A lower bound worked in full for silacyclopropenylidene (C₂H₂Si), (4e, 4o)

The model geometry is planar C2v, with these bond lengths in Å: C1–C2 1.35; each Si–C 1.83; C1–H1, C2–H2 1.09. Angle: H1–C1–C2 136°. H is the Coulomb Hamiltonian of 4 electrons in the 4 natural orbitals of a ¹A₁ CASSCF/cc-pVDZ solution, with 12 inner orbitals (7 a₁, 1 b₁, 4 b₂) kept full.

Orbitals (C2v labels; main atomic weights):
1 (b₁): π(C–C, Si–C); C 2p 86%, Si 3p 13%
2 (a₁): on Si; Si 3s 66%, Si 3p 31%
3 (b₁): Si 3pπ
4 (a₂): π*(C1–C2); C 2p 99%

With E_pq = Σ_σ a†_pσ a_qσ, and leaving out the constant energy of the nuclei and inner orbitals, H = Σ h_pq E_pq + ½ Σ (pq|rs)(E_pq E_rs − δ_qr E_ps). The integrals below, rounded to whole millihartrees (mEh), define this finite model, whose lower bounds say nothing about the continuum. Those not related to them by permutation symmetry are zero.
h₁₁ = −1291, h₂₂ = −1287, h₃₃ = −1024, h₄₄ = −956, h₁₃ = 24
(11|11) = 422, (22|22) = 435, (33|33) = 432, (44|44) = 477, (11|22) = 230, (11|33) = 248, (11|44) = 434, (22|33) = 413, (22|44) = 216, (33|44) = 231
(12|12) = 5, (13|13) = 21, (14|14) = 118, (23|23) = 99, (24|24) = 1, (34|34) = 8
(11|13) = 41, (12|23) = −17, (13|22) = −38, (13|33) = −40, (13|44) = 51, (14|34) = 29

Enclose its lowest singlet energy E by a trial state and a certificate short enough to check.

Energy bounds are rounded outwards (lower ones down, upper ones up), and floors on eigenvalues and the certificate's constant are rounded down. Gaps come from the printed energies.

The determinant Φ with occupations |2200⟩ has E₀ = 2h₁₁ + 2h₂₂ + (11|11) + (22|22) + 4(11|22) − 2(12|12) = −3389. These orthogonal functions have its spin:
E₄₁²Φ/2, with coupling to Φ (14|14) = 118, lies −2h₁₁ + 2h₄₄ − (11|11) + (44|44) − 4(11|22) + 4(22|44) + 2(12|12) − 2(24|24) = 677 above it
E₃₂²Φ/2, with coupling to Φ (23|23) = 99, lies −2h₂₂ + 2h₃₃ − (22|22) + (33|33) − 4(11|22) + 4(11|33) + 2(12|12) − 2(13|13) = 563 above it
E₃₁²E₄₂²Φ/4, with coupling to Φ 0
On Φ and these, H − E₀ has the lower triangle [0; 118, 677; 99, 0, 563; 0, 99, 118, 1246]. The coefficients 1, −0.17, −0.17, 0.03 give E ≤ −3389 − 39.036/1.0587 ≤ −3425.87. Full CI, which is numerically exact, gives E ≤ −3426.327, so the correlation energy E₀ − E is 37.327 mEh.

On 4 electrons, H is a sum over pairs of K = (h + h′)/3 + v, where h and h′ act on the pair's two electrons and v is their repulsion. A singlet has on average 3 singlet and 3 triplet pairs. Each costs at least K's lowest eigenvalue for its spin (the D condition). The normalized pair 11 has 2×(−1291)/3 + 422 = −438.7, and 12 has (−1291 − 1287)/3 + 230 ± 5. Here are K's blocks, as rounded lower triangles, each with a floor on its eigenvalues that was proved by exact elimination.
Singlet 11, 13, 22, 33, 44: [−438.7; 69.3, −502.7; 5.0, −24.0, −423.0; 21.0, −45.3, 99.0, −250.7; 118.0, 41.0, 1.0, 8.0, −160.3] ≥ −557.9
Singlet 12, 23: [−624.3; −47.0, −258.3] ≥ −630.3
Singlet 14, 34: [−197.0; 88.0, −421.0] ≥ −451.5
Singlet 24: at least −530.7
Triplet 12, 23: [−634.3; 13.0, −456.3] ≥ −635.3
Triplet 13: at least −544.7
Triplet 14, 34: [−433.0; 30.0, −437.0] ≥ −465.1
Triplet 24: at least −532.7
So E ≥ −3×630.3 − 3×635.3 = −3796.8, a gap of 993% of the correlation energy.

Holes give the Q condition. The full shell has the Fock elements F₁₁ = −1291 + 422 + 2×230 − 5 + 2×248 − 21 + 2×434 − 118 = 811, F₂₂ = −1287 + 435 + 2×230 − 5 + 2×413 − 99 + 2×216 − 1 = 761, F₃₃ = −1024 + 432 + 2×248 − 21 + 2×413 − 99 + 2×231 − 8 = 1064, F₄₄ = −956 + 477 + 2×434 − 118 + 2×216 − 1 + 2×231 − 8 = 1156 and F₁₃ = 39, and the energy tr(h + F) = −766. Its 4 holes have −F for h and the same repulsion, and form 3 singlet and 3 triplet pairs.
Singlet 11, 13, 22, 33, 44: [−118.7; 39.6, −356.0; 5.0, −24.0, −72.3; 21.0, −75.0, 99.0, −277.3; 118.0, 41.0, 1.0, 8.0, −293.7] ≥ −416.9
Singlet 12, 23: [−289.0; −68.0, −96.3] ≥ −310.6
Singlet 14, 34: [−103.7; 67.0, −501.0] ≥ −512.0
Singlet 24: −422.0
Triplet 12, 23: [−299.0; 34.0, −294.3] ≥ −330.8
Triplet 13: −398.0
Triplet 14, 34: [−339.7; 9.0, −517.0] ≥ −517.5
Triplet 24: −424.0
So E ≥ −766 − 3×512.0 − 3×517.5 = −3854.5, a gap of 1147%.

Subtracting squares first does better. Let γ_pq = ⟨E_pq⟩ and Γ_pq,rs = Σ_στ ⟨a†_pσ a†_qτ a_sτ a_rσ⟩ = Γ_qp,sr = Γ_rs,pq in a real state, so that ⟨H⟩ = Σ h_pq γ_pq + ½ Σ (pr|qs) Γ_pq,rs. ‖B‖² is ⟨B†B⟩ summed over any spin components, P†_pq = a†_p↑a†_q↓ + a†_q↑a†_p↓ (one term if p = q), and σ_pq = a†_p σ a_q with Pauli's matrices.
s₁ = ‖−0.5E₁₁ − 0.5E₄₄ − 0.16E₁₃ + 1‖² = 1 − 0.75γ₁₁ + 0.0256γ₃₃ − 0.75γ₄₄ − 0.16γ₁₃ + 0.25Γ₁₁,₁₁ + 0.0256Γ₁₃,₃₁ + 0.5Γ₁₄,₁₄ + 0.25Γ₄₄,₄₄ + 0.16Γ₁₁,₁₃ + 0.16Γ₁₄,₃₄
s₂ = ‖σ₄₄ + 0.08σ₃₃‖² = 0.0192γ₃₃ + 3γ₄₄ − 0.0192Γ₃₃,₃₃ − 0.16Γ₃₄,₃₄ − 0.32Γ₃₄,₄₃ − 3Γ₄₄,₄₄
s₃ = ‖P†₂₂ + 0.17P†₃₃ − 0.11P†₁₃‖² = 1.0531 − 0.0121γ₁₁ − γ₂₂ − 0.041γ₃₃ + 0.0374γ₁₃ + 0.0121Γ₁₃,₁₃ + 0.0121Γ₁₃,₃₁ + 0.5Γ₂₂,₂₂ + 0.01445Γ₃₃,₃₃ − 0.22Γ₁₃,₂₂ − 0.0374Γ₁₃,₃₃ + 0.17Γ₂₂,₃₃
s₄ = ‖P†₁₁ + 0.4P†₁₃ + 0.18P†₄₄ + 0.03P†₂₂‖² = 1.3533 − 1.16γ₁₁ − 0.0009γ₂₂ − 0.16γ₃₃ − 0.0324γ₄₄ − 0.8γ₁₃ + 0.5Γ₁₁,₁₁ + 0.16Γ₁₃,₁₃ + 0.16Γ₁₃,₃₁ + 0.00045Γ₂₂,₂₂ + 0.0162Γ₄₄,₄₄ + 0.8Γ₁₁,₁₃ + 0.03Γ₁₁,₂₂ + 0.18Γ₁₁,₄₄ + 0.024Γ₁₃,₂₂ + 0.144Γ₁₃,₄₄ + 0.0054Γ₂₂,₄₄
s₅ = ‖P†₂₃ − 0.6P†₁₂‖² = 2.72 − 0.36γ₁₁ − 1.36γ₂₂ − γ₃₃ + 1.2γ₁₃ + 0.36Γ₁₂,₁₂ + 0.36Γ₁₂,₂₁ + Γ₂₃,₂₃ + Γ₂₃,₃₂ − 1.2Γ₁₂,₂₃ − 1.2Γ₁₂,₃₂
s₆ = ‖σ₃₃ − 0.08σ₄₄‖² = 3γ₃₃ + 0.0192γ₄₄ − 3Γ₃₃,₃₃ + 0.16Γ₃₄,₃₄ + 0.32Γ₃₄,₄₃ − 0.0192Γ₄₄,₄₄
s₇ = ‖σ₁₄ − 0.18σ₄₁ − 0.1σ₃₄‖² = 0.0972γ₁₁ + 3.03γ₄₄ − 2.0648Γ₁₄,₁₄ − 1.0324Γ₁₄,₄₁ − 0.02Γ₃₄,₃₄ − 0.01Γ₃₄,₄₃ + 1.08Γ₁₁,₄₄ − 0.108Γ₁₃,₄₄ + 0.4Γ₁₄,₃₄ + 0.2Γ₁₄,₄₃

In ⟨H⟩ − 441s₁ − 12.3s₂ − 129s₃ − 55s₄ − 27.1s₅ − 52.9s₆ − 66.1s₇, these coefficients change:
constant: −441 − 1.0531×129 − 1.3533×55 − 2.72×27.1 ≥ −725
γ₁₁: −1291 + 0.75×441 + 0.0121×129 + 1.16×55 + 0.36×27.1 − 0.0972×66.1 ≈ −891.56
γ₂₂: −1287 + 129 + 0.0009×55 + 1.36×27.1 ≈ −1121.09
γ₃₃: −1024 − 0.0256×441 − 0.0192×12.3 + 0.041×129 + 0.16×55 + 27.1 − 3×52.9 ≈ −1153.04
γ₄₄: −956 + 0.75×441 − 3×12.3 + 0.0324×55 − 0.0192×52.9 − 3.03×66.1 ≈ −861.67
γ₁₃: 48 + 0.16×441 − 0.0374×129 + 0.8×55 − 1.2×27.1 ≈ 125.22
Γ₁₁,₁₁: 211 − 0.25×441 − 0.5×55 = 73.25
Γ₁₂,₁₂: 230 − 0.36×27.1 ≈ 220.24
Γ₁₂,₂₁: 5 − 0.36×27.1 ≈ −4.76
Γ₁₃,₁₃: 248 − 0.0121×129 − 0.16×55 ≈ 237.64
Γ₁₃,₃₁: 21 − 0.0256×441 − 0.0121×129 − 0.16×55 ≈ −0.65
Γ₁₄,₁₄: 434 − 0.5×441 + 2.0648×66.1 ≈ 349.98
Γ₁₄,₄₁: 118 + 1.0324×66.1 ≈ 186.24
Γ₂₂,₂₂: 217.5 − 0.5×129 − 0.00045×55 ≈ 152.98
Γ₂₃,₂₃: 413 − 27.1 = 385.9
Γ₂₃,₃₂: 99 − 27.1 = 71.9
Γ₃₃,₃₃: 216 + 0.0192×12.3 − 0.01445×129 + 3×52.9 ≈ 373.07
Γ₃₄,₃₄: 231 + 0.16×12.3 − 0.16×52.9 + 0.02×66.1 ≈ 225.83
Γ₃₄,₄₃: 8 + 0.32×12.3 − 0.32×52.9 + 0.01×66.1 ≈ −4.33
Γ₄₄,₄₄: 238.5 − 0.25×441 + 3×12.3 − 0.0162×55 + 0.0192×52.9 ≈ 165.27
Γ₁₁,₁₃: 82 − 0.16×441 − 0.8×55 = −32.56
Γ₁₁,₂₂: 5 − 0.03×55 = 3.35
Γ₁₁,₄₄: 118 − 0.18×55 − 1.08×66.1 ≈ 36.71
Γ₁₂,₂₃: −34 + 1.2×27.1 = −1.48
Γ₁₂,₃₂: −76 + 1.2×27.1 = −43.48
Γ₁₃,₂₂: −34 + 0.22×129 − 0.024×55 = −6.94
Γ₁₃,₃₃: −80 + 0.0374×129 ≈ −75.18
Γ₁₃,₄₄: 58 − 0.144×55 + 0.108×66.1 ≈ 57.22
Γ₁₄,₃₄: 102 − 0.16×441 − 0.4×66.1 = 5
Γ₁₄,₄₃: 58 − 0.2×66.1 = 44.78
Γ₂₂,₃₃: 99 − 0.17×129 = 77.07
Γ₂₂,₄₄: 1 − 0.0054×55 ≈ 0.7
Sharing each, unrounded, among its equal moments gives new integrals, and a new K.
Singlet 11, 13, 22, 33, 44: [−447.87; 6.49, −444.54; 3.35, −4.91, −441.45; 21.00, −23.64, 77.07, −22.55; 36.71, 40.46, 0.70, 8.00, −243.90] ≥ −455.42
Singlet 12, 23: [−455.40; −1.61, −300.24] ≥ −455.42
Singlet 14, 34: [−48.18; 45.76, −450.07] ≥ −455.22
Singlet 24: at least −443.93
Triplet 12, 23: [−445.88; 0.13, −444.04] ≥ −445.90
Triplet 13: at least −443.25
Triplet 14, 34: [−420.67; 0.98, −441.41] ≥ −441.46
Triplet 24: at least −445.93
So E ≥ −725 − 3×455.42 − 3×445.93 = −3429.05, a gap of 7.3%, and with the short trial state −3429.05 ≤ E ≤ −3425.87.

What each square buys, with the weights optimized afresh each time:
square | E ≥ with those up to it | E ≥ with all but it
s₁ | −3502.2 | −3442.1
s₂ | −3479.8 | −3430.1
s₃ | −3473.1 | −3471.9
s₄ | −3450.8 | −3445.1
s₅ | −3442.2 | −3441.8
s₆ | −3438.3 | −3442.1
s₇ | −3428.9 | −3438.3

A semidefinite program over all squares of aa, a†a† and a†a (DQG) certifies −3427.038 (a gap of 1.9%, in 0.05 s). Adding T1 and T2′, the sums of two squares of cubic operators whose three-electron terms cancel, gives −3426.328 (exact but for rounding).